Local energies for the spin-1/2 XXZ model on a graph of five sites and five bonds

The bonds ⟨ij⟩ are 1–2, 2–3, 2–4, 3–4, 4–5. H = Σ J [Δ SᵢᶻSⱼᶻ − SᵢˣSⱼˣ − SᵢʸSⱼʸ], in the sector whose total Sᶻ is N below its maximum. Enclose the lowest eigenvalue E₀ for
  (a) N = 2; J = 8 on 2–4 and 4 elsewhere; Δ = 1
  (b) N = 2; J = 4; Δ = 0
  (c) N = 2; J = 4 on 1–2, 4–5 and 8 elsewhere; Δ = 0

Bounds are rounded outwards (lower ones down, upper ones up). Percentages come from the rounded numbers as printed.

(a) No off-diagonal element is positive, so by Perron–Frobenius some ground state is nonnegative and has every symmetry. Up to the site permutation (1 5)(2 4), the amplitudes (with their weights) are ψ₁ on ↓↓↑↑↑ (2), ψ₂ on ↓↑↓↑↑ (2), ψ₃ on ↓↑↑↓↑ (2), ψ₄ on ↓↑↑↑↓ (1), ψ₅ on ↑↓↓↑↑ (2), ψ₆ on ↑↓↑↓↑ (1). The weight w counts the configurations that share an amplitude. H is symmetric for the squared norm Σ wψ², and ⟨H⟩ = Σ wψ(Hψ)/Σ wψ². On the amplitudes, H acts as
  (Hψ)₁ = −2ψ₂ − 4ψ₃
  (Hψ)₂ = −2ψ₁ − 2ψ₃ − 2ψ₅
  (Hψ)₃ = −4ψ₁ − 2ψ₂ − 4ψ₃ − 2ψ₄ − 2ψ₆
  (Hψ)₄ = −4ψ₃ + 2ψ₄
  (Hψ)₅ = −2ψ₂ − 6ψ₅ − 2ψ₆
  (Hψ)₆ = −4ψ₃ − 4ψ₅ − 2ψ₆
The row sums are −6, −6, −14, −2, −10, −10, so E₀ ≥ −14 (Gershgorin).

For any positive ψ, the lowest level is a weighted average of the entry-by-entry ratios Hψ/ψ, as the overlap of ψ with that nonnegative ground state shows. So the least ratio is a lower bound (Barta), while ⟨H⟩ is an upper bound. ψ = (1, 1, 2, 1, 2, 2) gives Hψ = (−10, −10, −20, −6, −18, −20), with ratios −10, −10, −10, −6, −9, −10. The least gives E₀ ≥ −10, and ⟨H⟩ = (−20 − 20 − 80 − 6 − 72 − 40)/(2 + 2 + 8 + 1 + 8 + 4) = −9.52.

ψ = (9, 8, 17, 6, 13, 16) gives Hψ = (−84, −78, −164, −56, −126, −152), with ratios of about −9.33, −9.75, −9.65, −9.33, −9.69, −9.5. The least gives E₀ ≥ −39/4 = −9.75, and ⟨H⟩ = (−1512 − 1248 − 5576 − 336 − 3276 − 2432)/(162 + 128 + 578 + 36 + 338 + 256) = −7190/749 ≤ −9.5994.

ψ = (45, 42, 87, 30, 69, 82) gives Hψ = (−432, −402, −836, −288, −662, −788), with ratios of about −9.6, −9.57, −9.61, −9.6, −9.59, −9.61. The least gives E₀ ≥ −394/41 ≥ −9.6098, and ⟨H⟩ = (−38880 − 33768 − 145464 − 8640 − 91356 − 64616)/(4050 + 3528 + 15138 + 900 + 9522 + 6724) ≤ −9.6012.

Hence −9.6098 ≤ E₀ ≤ −9.6012, a gap of 0.15% of the trial energy's depth below the best unsymmetrized configuration (at −4). Numerically (uncertified) E₀ ≈ −9.60124, so the lower bound has over 99% of the slack.

(b) Now
  (Hψ)₁ = −2ψ₂ − 2ψ₃
  (Hψ)₂ = −2ψ₁ − 2ψ₃ − 2ψ₅
  (Hψ)₃ = −2ψ₁ − 2ψ₂ − 2ψ₄ − 2ψ₆
  (Hψ)₄ = −4ψ₃
  (Hψ)₅ = −2ψ₂ − 2ψ₅ − 2ψ₆
  (Hψ)₆ = −4ψ₃ − 4ψ₅
The row sums are −4, −6, −8, −4, −6, −8, so E₀ ≥ −8.

ψ = (3, 4, 5, 3, 5, 6) gives Hψ = (−18, −26, −32, −20, −30, −40), with ratios of about −6, −6.5, −6.4, −6.67, −6, −6.67. The least gives E₀ ≥ −20/3 ≥ −6.6667, and ⟨H⟩ = (−108 − 208 − 320 − 60 − 300 − 240)/(18 + 32 + 50 + 9 + 50 + 36) = −412/65 ≤ −6.3384.

ψ = (8, 11, 14, 9, 13, 17) gives Hψ = (−50, −70, −90, −56, −82, −108), with ratios of about −6.25, −6.36, −6.43, −6.22, −6.31, −6.35. The least gives E₀ ≥ −45/7 ≥ −6.4286, and ⟨H⟩ = (−800 − 1540 − 2520 − 504 − 2132 − 1836)/(128 + 242 + 392 + 81 + 338 + 289) = −4666/735 ≤ −6.3482.

ψ = (31, 43, 55, 35, 50, 66) gives Hψ = (−196, −272, −350, −220, −318, −420), with ratios of about −6.32, −6.33, −6.36, −6.29, −6.36, −6.36. The least gives E₀ ≥ −70/11 ≥ −6.3637, and ⟨H⟩ = (−12152 − 23392 − 38500 − 7700 − 31800 − 27720)/(1922 + 3698 + 6050 + 1225 + 5000 + 4356) ≤ −6.3486.

Hence −6.3637 ≤ E₀ ≤ −6.3486, a gap of 0.24% of the trial energy's depth below the best unsymmetrized configuration (at 0). Numerically E₀ ≈ −6.3487, so the lower bound has over 99% of the slack.

(c) Now
  (Hψ)₁ = −4ψ₂ − 4ψ₃
  (Hψ)₂ = −4ψ₁ − 4ψ₃ − 2ψ₅
  (Hψ)₃ = −4ψ₁ − 4ψ₂ − 2ψ₄ − 2ψ₆
  (Hψ)₄ = −4ψ₃
  (Hψ)₅ = −2ψ₂ − 4ψ₅ − 4ψ₆
  (Hψ)₆ = −4ψ₃ − 8ψ₅
The row sums are −8, −10, −12, −4, −10, −12, so E₀ ≥ −12.

ψ = (4, 5, 5, 2, 5, 6) gives Hψ = (−40, −46, −52, −20, −54, −60), with ratios −10, −9.2, −10.4, −10, −10.8, −10. The least gives E₀ ≥ −54/5 = −10.8, and ⟨H⟩ = (−320 − 460 − 520 − 40 − 540 − 360)/(32 + 50 + 50 + 4 + 50 + 36) = −1120/111 ≤ −10.0900.

ψ = (9, 11, 12, 5, 14, 16) gives Hψ = (−92, −112, −122, −48, −142, −160), with ratios of about −10.22, −10.18, −10.17, −9.6, −10.14, −10. The least gives E₀ ≥ −92/9 ≥ −10.2223, and ⟨H⟩ = (−1656 − 2464 − 2928 − 240 − 3976 − 2560)/(162 + 242 + 288 + 25 + 392 + 256) = −4608/455 ≤ −10.1274.

ψ = (50, 61, 66, 26, 76, 86) gives Hψ = (−508, −616, −668, −264, −770, −872), with ratios of about −10.16, −10.10, −10.12, −10.15, −10.13, −10.14. The least gives E₀ ≥ −10.16, and ⟨H⟩ = (−50800 − 75152 − 88176 − 6864 − 117040 − 74992)/(5000 + 7442 + 8712 + 676 + 11552 + 7396) ≤ −10.1285.

Hence −10.16 ≤ E₀ ≤ −10.1285, a gap of 0.31% of the trial energy's depth below the best unsymmetrized configuration (at 0). Numerically E₀ ≈ −10.1286, so the lower bound has over 99% of the slack.